The first electron miniband of a CdTe/CdMgTe superlattice with three layers in 11 nm

At zero in-plane momentum, an electron's envelope u(z) has H = −(d/dz) p (d/dz) + V, with p = (38.1/m) meV nm² for a relative mass m. These model layers repeat without end:

layer | material | d (nm) | V (meV) | m
1 | Cd0.7Mg0.3Te | 2 | 360 | 0.12
2 | CdTe | 7 | 0 | 0.1
3 | Cd0.9Mg0.1Te | 2 | 120 | 0.11

Enclose miniband 1 for all Bloch vectors, in meV.

All bounds are rounded outwards (lower ones down, upper ones up). Widths, gaps and percentages come from the printed bounds.

A free (Neumann) cut lets u jump, so it can only lower the levels. A hard (Dirichlet) one forces u = 0, and can only raise them. Neither leaves any dependence on the Bloch vector. Cutting all three interfaces leaves boxes with levels V + p(jπ/d)², from j = 0 if free and j = 1 if hard. Here p ≈ 317.5, 381, 346.4 and pπ²/d² ≈ 783, 76.7, 855. Rounded outwards, the free levels start 0, 76 and the hard ones 77, 307.

Each level is certified by a count. A layer's solution with end values u and w gives ⟨H − E⟩ = a(u² + w²) − 2buw, where q = √(|E − V|/p), a = pq cot qd and b = pq/sin qd (hyperbolic if E < V). Adding these forms gives an exact Schur complement, a cyclic matrix in which neighbouring interfaces couple by −b (the last by +b if u is antiperiodic). So the levels below E number Σ ⌊qd/π⌋, over layers with E > V, plus that matrix's negative pivots (Wittrick–Williams).

By Floquet theory the bottom of miniband 1 is the first periodic level. At E = 35.9, with p and q unrounded in the later columns:

layer | E − V | q | qd | a | b
1 | −324.1 | 1.0103 | 2.021 | 332.26 | 86.57
2 | 35.9 | 0.3070 | 2.149 | −76.28 | 139.63
3 | −84.1 | 0.4928 | 0.986 | 225.92 | 148.03

From the interface before layer 1, the diagonal is 558.18, 255.98, 149.64 and the corner entry −148.03. These rounded entries have pivots 558, 243, 1.4, of the same signs as the exact ones, so the count is 0 + 0 = 0 and the bottom is above 35.9.

The top of miniband 1 is the first antiperiodic level. At E = 39.6:

layer | E − V | q | qd | a | b
1 | −320.4 | 1.0046 | 2.009 | 330.63 | 87.11
2 | 39.6 | 0.3224 | 2.257 | −100.54 | 158.73
3 | −80.4 | 0.4818 | 0.964 | 223.73 | 149.03

From the interface before layer 1, the diagonal is 554.36, 230.09, 123.19 and the corner entry 149.03. These rounded entries have pivots 554, 216, −1.5, of the same signs as the exact ones, so the count is 0 + 1 = 1 and the top is below 39.6.

Bisecting on the same count gives the levels for each choice of cut:

cut at | bottom ≥ | top ≤ | excess over the last row's width | time
every interface | 0 | 77 | 2075% | –
middle of layer 1 only | 35.25 | 40.18 | 39% | 47 ms on average
middle of layer 2 only | 32.8 | 123.4 | 2459% | –
middle of layer 3 only | 28.8 | 45.2 | 363% | –
no cut | 35.98 | 39.52 | – | 32 ms

The free cut in layer 1 loses about 0.73 at the bottom. Adding γu² just after it and subtracting γu² just before it changes nothing in the uncut crystal, but makes the bound 35.79 at γ = 61, 35.98 at γ = 120 and 34.13 at γ = 240 meV nm. These γ are chosen from the uncut crystal's edge state, as about half, once and twice its p(du/dz)/u ≈ 122 there.

With no cut, the bottom is also at most 35.99 and the top at least 39.51, so the width lies in [3.52, 3.54]. Miniband 2 starts in [134.38, 134.39], so the gap above lies in [94.86, 94.88].